Spin conditions in density-matrix bounds: the ozone radical cation (O₃⁺), (5e, 4o)

The model geometry is C2v, with these bond lengths in Å: O1–O2, O2–O3 1.19. Angle: O1–O2–O3 136°. H is the Coulomb Hamiltonian of 5 electrons in the 4 natural orbitals of a ²A₁ CASSCF/cc-pVDZ solution, with 9 inner orbitals (5 a₁, 4 b₂) kept full. This finite model is defined by its integrals in double precision, and its lower bounds say nothing about the continuum.

Orbitals (C2v labels; main atomic weights):
1 (b₁): π(O–O); O2 2p 74%, O1/O3 2p 25%
2 (a₂): nonbonding π; O1/O3 2p 100%
3 (a₁): in-plane π*(O–O); O1/O3 2p 63%, O2 2p 30%
4 (b₁): π*(O–O); O1/O3 2p 73%, O2 2p 26%

The determinant Φ with occupations |2210⟩ and unpaired spins up lies at −223.7835 hartree. E is H's lowest doublet eigenvalue, in millihartree (mEh) from there, and −E will be called the correlation energy. How much does each way of imposing the spin tighten the lower bound, and can the bounds order the doublet and the quartet of this H?

Energy bounds are rounded outwards (lower ones down, upper ones up). The gaps and percentages that follow come from the printed numbers, and are rounded up where marked ≤.

⟨H⟩ is linear in the one- and two-electron density matrices (the moments), so its minimum under conditions that every state obeys is a lower bound, here certified in interval arithmetic. The minimizing moments are called the optimum. With annihilators a, occupations n = a†a and their total N, ⟨B†B⟩ ≥ 0 for any linear combination B of monomials aa (D), a†a† (Q) or a†a (G). For aaa (T1) or a†aa (T2), the three-electron terms cancel in ⟨B†B + BB†⟩ ≥ 0. T2′ is ⟨B†B + CC†⟩ ≥ 0, where C is of type a†aa and B adds single annihilators to it.

Full CI (5 ²A₁ functions) gives a state Ψ with the leading weights |2210⟩ 0.848, |2012⟩ 0.148, |0212⟩ 0.0037 and occupations 1.993, 1.704, 1.000, 0.303. Ψ proves E ≤ −109.619 and is numerically exact, so a lower bound's gap to that is its own slack. The lowest quartet (⁴B₂, led by |2111⟩ 0.997, |1112⟩ 0.0027) is at most −47.403.

With only ⟨X(N − 5)⟩ = 0, for X = 1 or a†a, every spin is admitted. ⟨X(S_z − 1/2)⟩ = 0 admits every S ≥ 1/2. ⟨S²⟩ = 3/4 can also be put on spin-averaged moments. One can also fix ⟨S²⟩ together with any S_z of the doublet. In the top component, S_z = 1/2, which is Ψ's and has 3 ↑ and 2 ↓ electrons, ⟨S₋S₊⟩ = 3/4 − 1/2×3/2 = 0, so ⟨XS₊⟩ = 0 as well.

Lower bounds on E, with gaps over the correlation energy:
imposed | moments | DQG | DQG+T1 | DQG+T1+T2′ | seconds | ⟨S²⟩ at DQG
no spin | 35 | −117.86 (7.5%) | −111.399 (1.6%) | −109.624 (0.0046%) | 0.03/0.05/0.1 | 0.97
S², averaged | 35 | −116.22 (6.0%) | −110.984 (1.2%) | −109.621 (≤ 0.0019%) | 0.04/0.05/0.1 | 0.75
S_z = 1/2 alone | 70 | −109.623 (0.0036%) | −109.620 (≤ 0.00092%) | −109.620 (≤ 0.00092%) | 0.06/0.07/0.1 | 0.75
S², S_z = 1/2, S₊ | 70 | −109.623 (0.0036%) | −109.620 (≤ 0.00092%) | −109.620 (≤ 0.00092%) | 0.06/0.07/0.2 | 0.75

The top component closes 99.9% of the averaged DQG gap. In a true doublet, the projection theorem gives that component's n↑, n↓ = n/2 ± 2/3 ⟨s·S⟩ for an orbital with occupation n and spin s. At the DQG optima (uncertified):
orbital | n↑, n↓ in Ψ | top component | averaged n | averaged ⟨s·S⟩ | implied n↑, n↓
1 | 0.996, 0.996 | 0.996, 0.996 | 1.920 | −0.039 | 0.934, 0.986
2 | 0.852, 0.852 | 0.852, 0.852 | 1.466 | 0.218 | 0.878, 0.588
3 | 1.000, 0.000 | 1.000, 0.000 | 1.355 | 0.530 | 1.031, 0.324
4 | 0.152, 0.151 | 0.152, 0.151 | 0.259 | 0.041 | 0.157, 0.102
No doublet has n₃↑ = 1.031.

With averaged moments, the DQG optimum violates T1, for example on orbitals 1 [π(O–O)], 2 [nonbonding π] and 4 [π*(O–O)]. For B = a₄↓a₂↑a₁↑ (braces are anticommutators), {B†, B} = n₁↑n₂↑n₄↓ + (1−n₁↑)(1−n₂↑)(1−n₄↓) = 1 − n₁↑ − n₂↑ − n₄↓ + n₁↑n₂↑ + n₁↑n₄↓ + n₂↑n₄↓ has the rounded mean 0.000 in the averaged Ψ, but −0.015 in that optimum.

With averaged moments, the DQG optimum violates T2, for example on orbitals 1 [π(O–O)] and 2 [nonbonding π]. For B = a†₁↓a₂↑a₁↑, {B†, B} = n₁↑(1−n₁↓)n₂↑ + (1−n₁↑)n₁↓(1−n₂↑) = n₁↓ − n₁↑n₁↓ + n₁↑n₂↑ − n₁↓n₂↑ has the rounded mean 0.000 in the averaged Ψ, but −0.019 in that optimum.

The quartet is bounded with averaged moments and ⟨S²⟩ = 15/4. With the top component's bounds and the two trial energies, that encloses its height above the doublet.
conditions | quartet ≥ | at least | at most
DQG | −47.404 | −47.404 − (−109.619) = 62.215 | −47.403 − (−109.623) = 62.220
DQG+T1 | −47.404 | −47.404 − (−109.619) = 62.215 | −47.403 − (−109.620) = 62.217
DQG+T1+T2′ | −47.404 | −47.404 − (−109.619) = 62.215 | −47.403 − (−109.620) = 62.217
DQG proves that the doublet is the lower of the two in these orbitals, and the last rung pins the splitting to a width of 0.002, or 0.0032% of the trial energies' difference.